Anticommutation bounds for the Kitaev–Γ model on a 12-site fragment of the honeycomb lattice

With Pauli matrices X, Y, Z on 12 sites, H is the sum of
−2XᵢXⱼ + YᵢZⱼ + ZᵢYⱼ on i–j = 1–4, 2–3, 5–7, 8–9
−2YᵢYⱼ + XᵢZⱼ + ZᵢXⱼ on i–j = 2–5, 4–6, 7–9, 8–10, 11–12
−2ZᵢZⱼ + XᵢYⱼ + YᵢXⱼ on i–j = 4–5, 6–8, 9–11
Bound its lowest eigenvalue E₀.

Bounds, including those on the stars' eigenvalues, are rounded outwards (lower ones down, upper ones up). Percentages come from the printed bounds.

The 36 terms alone give E₀ ≥ −12×2 − 24×1 = −48. If strings P anticommute in pairs, (Σ cP)² = Σ c². Split H into such groups, and add up their minima:
  −2X₁X₄ − 2Y₄Y₆ − 2Z₄Z₅ ≥ −√12
  Y₁Z₄ + X₄Z₆ + Y₄X₅ ≥ −√3
  Z₁Y₄ + Z₄X₆ + X₄Y₅ ≥ −√3
  −2X₂X₃ − 2Y₂Y₅ ≥ −√8
  Y₂Z₃ + Z₂X₅ ≥ −√2
  Z₂Y₃ + X₂Z₅ ≥ −√2
  −2X₅X₇ − 2Y₇Y₉ ≥ −√8
  Y₅Z₇ + X₇Z₉ ≥ −√2
  Z₅Y₇ + Z₇X₉ ≥ −√2
  −2X₈X₉ − 2Y₈Y₁₀ − 2Z₆Z₈ ≥ −√12
  Y₈Z₉ + Z₈X₁₀ + Y₆X₈ ≥ −√3
  Z₈Y₉ + X₈Z₁₀ + X₆Y₈ ≥ −√3
  −2Y₁₁Y₁₂ − 2Z₉Z₁₁ ≥ −√8
  X₁₁Z₁₂ + X₉Y₁₁ ≥ −√2
  Z₁₁X₁₂ + Y₉X₁₁ ≥ −√2
So E₀ ≥ −2×√12 − 4×√3 − 3×√8 − 6×√2 ≥ −30.827.

Halving some terms between two groups does better:
  −2X₁X₄ − 2Y₄Y₆ − Z₄Z₅ ≥ −3
  Y₁Z₄ + X₄Z₆ + Y₄X₅ ≥ −√3
  Z₁Y₄ + Z₄X₆ + X₄Y₅ ≥ −√3
  −2X₂X₃ + Z₂X₅ ≥ −√5
  Y₂Z₃ + 0.5X₂Z₅ ≥ −√1.25
  Z₂Y₃ + 0.5X₂Z₅ ≥ −√1.25
  −2X₅X₇ − 2Y₂Y₅ − Z₄Z₅ ≥ −3
  Y₅Z₇ + X₇Z₉ ≥ −√2
  Z₅Y₇ + Z₇X₉ ≥ −√2
  −X₈X₉ − 2Y₇Y₉ − 2Z₉Z₁₁ ≥ −3
  −X₈X₉ − 2Y₈Y₁₀ − 2Z₆Z₈ ≥ −3
  Y₈Z₉ + Z₈X₁₀ + Y₆X₈ ≥ −√3
  Z₈Y₉ + X₈Z₁₀ + X₆Y₈ ≥ −√3
  −2Y₁₁Y₁₂ + Y₉X₁₁ ≥ −√5
  X₁₁Z₁₂ + 0.5X₉Y₁₁ ≥ −√1.25
  Z₁₁X₁₂ + 0.5X₉Y₁₁ ≥ −√1.25
So E₀ ≥ −4×3 − 4×√3 − 2×√5 − 4×√1.25 − 2×√2 ≥ −30.701.

Or split H into stars, each with half of each of one site's bonds. Their lowest eigenvalues are at least −2 for {1,3,10,12}, −2.68 for {2,6,7,11} and −3.346 for {4,5,8,9}, so E₀ ≥ −32.104.

From above, take a stabilizer state with X₂X₃ = Y₇Y₉ = Y₈Y₁₀ = Y₁₁Y₁₂ = Z₄Z₅ = +1 and Y₁Z₄ = Y₂Z₃ = Z₄X₆ = X₇Z₉ = X₈Z₁₀ = X₁₁Z₁₂ = −1. Then Z₂Y₃ = X₂X₃·Y₂Z₃ = −1, Z₇X₉ = Y₇Y₉·X₇Z₉ = −1, Z₈X₁₀ = Y₈Y₁₀·X₈Z₁₀ = −1 and Z₁₁X₁₂ = Y₁₁Y₁₂·X₁₁Z₁₂ = −1. The other 21 terms average 0, as each anticommutes with one of these (X₁X₄ with Z₄X₆, Z₁Y₄ with Z₄X₆, X₅X₇ with Y₇Y₉, Y₅Z₇ with Y₇Y₉, Z₅Y₇ with X₇Z₉, X₈X₉ with Y₇Y₉, Y₈Z₉ with Y₇Y₉, Z₈Y₉ with X₇Z₉, …). So E₀ ≤ −5×2 − 10×1 = −20.

A Lanczos vector on 4096 states certifies E₀ ≤ −27.11973. Relative to that upper bound, the groups are 13% off, the stars 18% and the stabilizer state 26%. A moment bound minimizes ⟨H⟩ requiring only ⟨O†O⟩ ≥ 0, for O in the span of 1 and:
  the 36 single Paulis (594 moments after symmetry): E₀ ≥ −47.074, 74% off
  the 36 terms, knowing only which anticommute (Lovász): E₀ ≥ −30.430, 12% off
  the terms, with their true products (534 moments, 0.1 s): E₀ ≥ −29.675, 9.4% off
  + all strings on a site or bond (4644 moments, 22 s): E₀ ≥ −28.223, 4.1% off

Uncertified means of each type of term:
term | Lovász | last relaxation | a ground state
XX | 0.657 | 0.648 | 0.635
YZ | −0.657 | −0.635 | −0.607
ZY | −0.657 | −0.634 | −0.641
YY | 0.671 | 0.629 | 0.615
XZ | −0.671 | −0.611 | −0.595
ZX | −0.671 | −0.604 | −0.592
ZZ | 0.543 | 0.491 | 0.445
XY | −0.543 | −0.450 | −0.364
YX | −0.543 | −0.437 | −0.402